Heat-bath dynamics of the paths of a 3-state Markov chain

A doubly infinite sequence of the letters a, b, c is a stationary Markov chain, whose transition matrix is [[4,2,0], [1,2,3], [1,5,0]]/6. At rate 1 each site is redrawn given all the others. Bound the generator's gap Δ in equilibrium.

All bounds are rounded outwards (lower ones down, upper ones up). The percentage width comes from the printed bounds, as does the percentage after “at least”, which is rounded down.

Minus the generator is H = Σhᵢ, with projectors hᵢ = 1 − (conditional average over site i). In each context, with a dot for that site, the odds of a:b:c are
8:1:0 in a·a
2:1:0 in a·b
4:2:3 in b·a
2:4:15 in b·b
4:5:0 in c·a
1:5:0 in c·b
Elsewhere its value is forced.
The moves connect all fillings of 2 or more sites, so only constants are invariant.

Path coupling gives Δ ≥ κ if a one-site difference between two copies always heals faster, by κ, than it spreads. The same update rule extends to forbidden configurations, so the copies may pass through those. The difference heals at rate 1, and spreads at the total variation by which it shifts a neighbour's law. When the site beyond is a, b, c, that is:
difference | left | right | worst total
a/b | 2/9, 8/21, 5/18 | 4/9, 5/7, 0 | 23/21
a/c | 8/9, 7/9, 4/9 | 4/9, 1/2, 0 | 25/18
b/c | 2/3, 17/21, 1/6 | 1/3, 5/7, 0 | 32/21
So κ = 1 − 32/21 = −11/21, which fails.

H² is H plus anticommutators, and only nearby ones can be negative. They obey {hᵢ,hⱼ} ≥ −c(hᵢ + hⱼ), with c the largest canonical correlation below 1 between the two sites, given the rest. The leading cases, one for each nonzero value:
context | joint weights | c²
a··a | [[32,4,0], [4,2,3], [0,0,0]] | 26/81
a··b | [[16,8,0], [2,4,15], [0,0,0]] | 38/63
b··a | [[16,2,0], [8,4,6], [12,15,0]] | 567x² − 241x + 24 = 0, x = 0.266
b··b | [[4,2,0], [2,4,15], [3,15,0]] | 441x² − 331x + 45 = 0, x = 0.572
c··a | [[16,2,0], [20,10,15], [0,0,0]] | 29/162
c··b | [[8,4,0], [10,20,75], [0,0,0]] | 5/18
So c ≤ 0.777: H² ≥ (1 − 2c)H has coefficient −0.554 and fails.

The transfer matrix on a, b, c is [[4,2,0], [1,2,3], [1,5,0]]/6. From (2x + 1)(2x − 1)(x − 1) = 0 its top eigenvalue is 1, with left vector (3, 4, 2) and right (1, 1, 1). So P(aa) = 2/9, P(ab) = 1/9, P(ba) = 2/27, P(bb) = 4/27, P(bc) = 2/9, P(ca) = 1/27, P(cb) = 5/27.

Upper bounds. A test function Σₓe^(ikx)uₓ gives Δ ≤ f/S, its Dirichlet form over its variance, per site. Below, [w] is 1 where the string w occurs and 0 elsewhere. For u = [b] − [c] at k = π, f sums probability × rate × |change|² over one direction of each move that contributes: (c→a)a 1/27 × 4/9 × 1; (c→a)b 5/27 × 2/21 × 1; (c→b)a 1/27 × 2/9 × 4; (c→b)b 5/27 × 4/21 × 4; a(b→a)a 1/54 × 8/9 × 1; a(b→a)b 1/27 × 2/3 × 1; b(b→a)a 2/81 × 4/9 × 1; b(b→a)b 4/81 × 2/21 × 1; c(b→a)a 5/162 × 4/9 × 1; c(b→a)b 5/81 × 1/6 × 1. S is the Fourier sum of the covariances at all distances. The best few distinct bounds from each length of string, with k the best multiple of π/2 or π/3 for each u:
u | mean | covariance at distance 0, 1, … | k | S | f | Δ ≤
[a] | 1/3 | 2/9, 1/9, 1/18 | 0 | 2/3 | 391/3402 | 0.173
[c] | 2/9 | 14/81, −4/81, 7/162 | π | 34/81 | 44/567 | 22/119
[a] − [c] | 1/9 | 44/81, 14/81, 11/81 | 0 | 332/243 | 887/3402 | 0.191
[b] − [c] | 2/9 | 50/81, −25/81, 25/162 | π | 50/27 | 983/3402 | 0.157
[bc] | 2/9 | 14/81, −4/81, 7/162 | π | 34/81 | 44/567 | 22/119
[cb] | 5/27 | 110/729, −25/729, 125/2916 | π | 260/729 | 785/10206 | 157/728
[aaa] | 4/27 | 92/729, 56/729, 32/729 | 0 | 332/729 | 308/2187 | 77/249
[bcb] | 5/27 | 110/729, −25/729, 125/2916 | π | 260/729 | 785/10206 | 157/728
Optimizing u on 2, 3, 4, 5, 6 sites (4, 10, 24, 58, 140 parameters, 0.2 s) gives Δ ≤ 0.151, 0.1349, 0.1343, 0.1342, 0.1341 at k = π.

Lower bounds. Let εₘ be the least nonzero level of m consecutive terms with the worst fixed boundary. Terms more than 1 apart commute, so their products are ≥ 0, and ‖h‖ ≤ 1. Squaring the block and adding its translates, as Knabe did, then gives Δ ≥ (mεₘ − 1)/(m − 1), which no length below makes positive. Gosset and Mozgunov's weights j(m + 1 − j) on the terms give (28/27)(ε₆ − 3/28) at m = 6. A semidefinite program also finds a γ for which H² − γH splits into positive m-term pieces and positive distant products, so Δ ≥ γ.
m | largest matrix | εₘ ≥ | that boundary | Gosset–Mozgunov | unknowns in the program | γ | seconds
2 | 7 | 0.2233 | a…b | none | 10 | fails (≈ −0.19) | 0.03
3 | 17 | 0.2144 | b…b | none | 87 | 0.0938 | 0.08
4 | 41 | 0.1794 | a…b | none | 577 | 0.1283 | 0.3
5 | 99 | 0.1710 | b…b | 0.0307 | 3532 | 0.1320 | 14
6 | 239 | 0.1612 | b…b | 0.0560 | – | not run | 0.2

So 0.1320 ≤ Δ ≤ 0.1341, a width of 1.6% of the upper bound. The level ε₆ exceeds Δ by at least 20%.